An electron and a repulsive charge in a quarter disc: Temple and Lehmann bounds

In effective atomic units, H = −½∇² + 1/r acts in the 2D continuum region r < 5, 0 < φ < π/2, with ψ = 0 at r = 5 and ψ = 0 on the flat part of the boundary. Enclose E, the lowest level with the angular factor sin 2φ. Levels are counted within that sector.

Bounds, including intermediate ones, are rounded outwards (lower ones down, upper ones up). Gaps and percentages come from the printed numbers.

If E < ρ ≤ E₂, the second level, then (H − E)(H − ρ) ≥ 0. That gives Temple's E ≥ ⟨H⟩ − variance/(ρ − ⟨H⟩) whenever ⟨H⟩ < ρ. Since 1/r ≥ 0.2, and the second level without it is at least 1.416, E₂ ≥ 1.616. Rounding down, take ρ = 1.61.

The angular factor is an eigenfunction of the angular Laplacian with eigenvalue −4. Put r = 5x and write the radial function as r² f(x). On 0 < x < 1,
  Hf = [−x f″ − 5f′ + 10f]/(50x).
The measure is x⁵ dx, and f needs f(1) = 0. The first three basis functions are
  f₁ = 1 − x,  Hf₁ = (3/10)/x − 1/5
  f₂ = x − x²,  Hf₂ = −(1/10)/x + 11/25 − (1/5)x
  f₃ = x² − x³,  Hf₃ = −6/25 + (31/50)x − (1/5)x²
i, j | ⟨fᵢ, fⱼ⟩ | ⟨fᵢ, Hfⱼ⟩ | ⟨Hfᵢ, Hfⱼ⟩
1, 1 | 1/168 | 11/2100 | 31/6000
1, 2 | 1/252 | 1/280 | 829/210000
2, 2 | 1/360 | 17/6300 | 31/8400
1, 3 | 1/360 | 13/5040 | 29/8750
2, 3 | 1/495 | 53/25200 | 2203/630000
3, 3 | 1/660 | 43/24750 | 4511/1260000

Alone, f₁ has ⟨H⟩ = 22/25 ≈ 0.8800 and variance 0.09360. Subtracting 0.09360/0.73 ≈ 0.1282 gives E ≥ 0.751.
The 2×2 secular equation 125ε² − 360ε + 219 = 0 has roots 0.87291 and 2.0071 (rounded up), so E ≤ 0.87291. Lehmann's vector, which maximizes the Temple bound, is near
  f = 3f₁ − 2f₂ = 3 − 5x + 2x²,
  Hf = (11/10)/x − 37/25 + (2/5)x,
with ⟨H⟩ = 38/43 ≈ 0.88372 and variance 0.03308. Subtracting 0.03308/0.7263 ≈ 0.04555 gives E ≥ 0.8381.
The 3×3 secular equation 8750ε³ − 57750ε² + 107305ε − 55187 = 0 has roots 0.86188, 1.9133 and 3.8250 (rounded up), so E ≤ 0.86188. Lehmann's vector is near
  f = 2f₁ + 10f₂ − 9f₃ = 2 + 8x − 19x² + 9x³,
  Hf = −(2/5)/x + 154/25 − (379/50)x + (9/5)x²,
with ⟨H⟩ = 35672/41375 ≈ 0.86216 and variance 9.194e-4. Subtracting 9.194e-4/0.7478 ≈ 0.00123 gives E ≥ 0.86093.

More polynomials close the gap, which is given relative to Δ = E₂ − E ≈ 0.979:
functions | Ritz upper | Temple with Ritz's vector | Lehmann lower | gap/Δ | seconds
1 | 0.89 | 0.75 | 0.75 | 0.14 | 0.001
2 | 0.873 | 0.811 | 0.838 | 0.036 | 0.002
3 | 0.86188 | 0.85971 | 0.86103 | 8.7e-4 | 0.003
4 | 0.86185 | 0.86065 | 0.86131 | 5.5e-4 | 0.004
6 | 0.8617842 | 0.8617794 | 0.8617821 | 2.1e-6 | 0.006
8 | 0.8617840941 | 0.8617840878 | 0.8617840916 | 2.6e-9 | 0.01

The lower bound that each floor gives, with three functions (the last is min Hψ/ψ for a polynomial with one node):
floor | ρ | Lehmann
potential's minimum | 1.616 | 0.861041
local energy | 1.84 | 0.861286
At ρ = 1.61, raising the lower bound from 0.86103 to 0.8617840916 closes 89% of the 3-function gap.

The sector's lowest level of H + gr² is concave in g, with slope ⟨r²⟩. Local-energy bounds put it above 0.872830 at g = 0.001, above 0.850699 at g = −0.001 and below 0.861785 at g = 0. The two chords give 11.045 ≤ ⟨r²⟩ ≤ 11.086.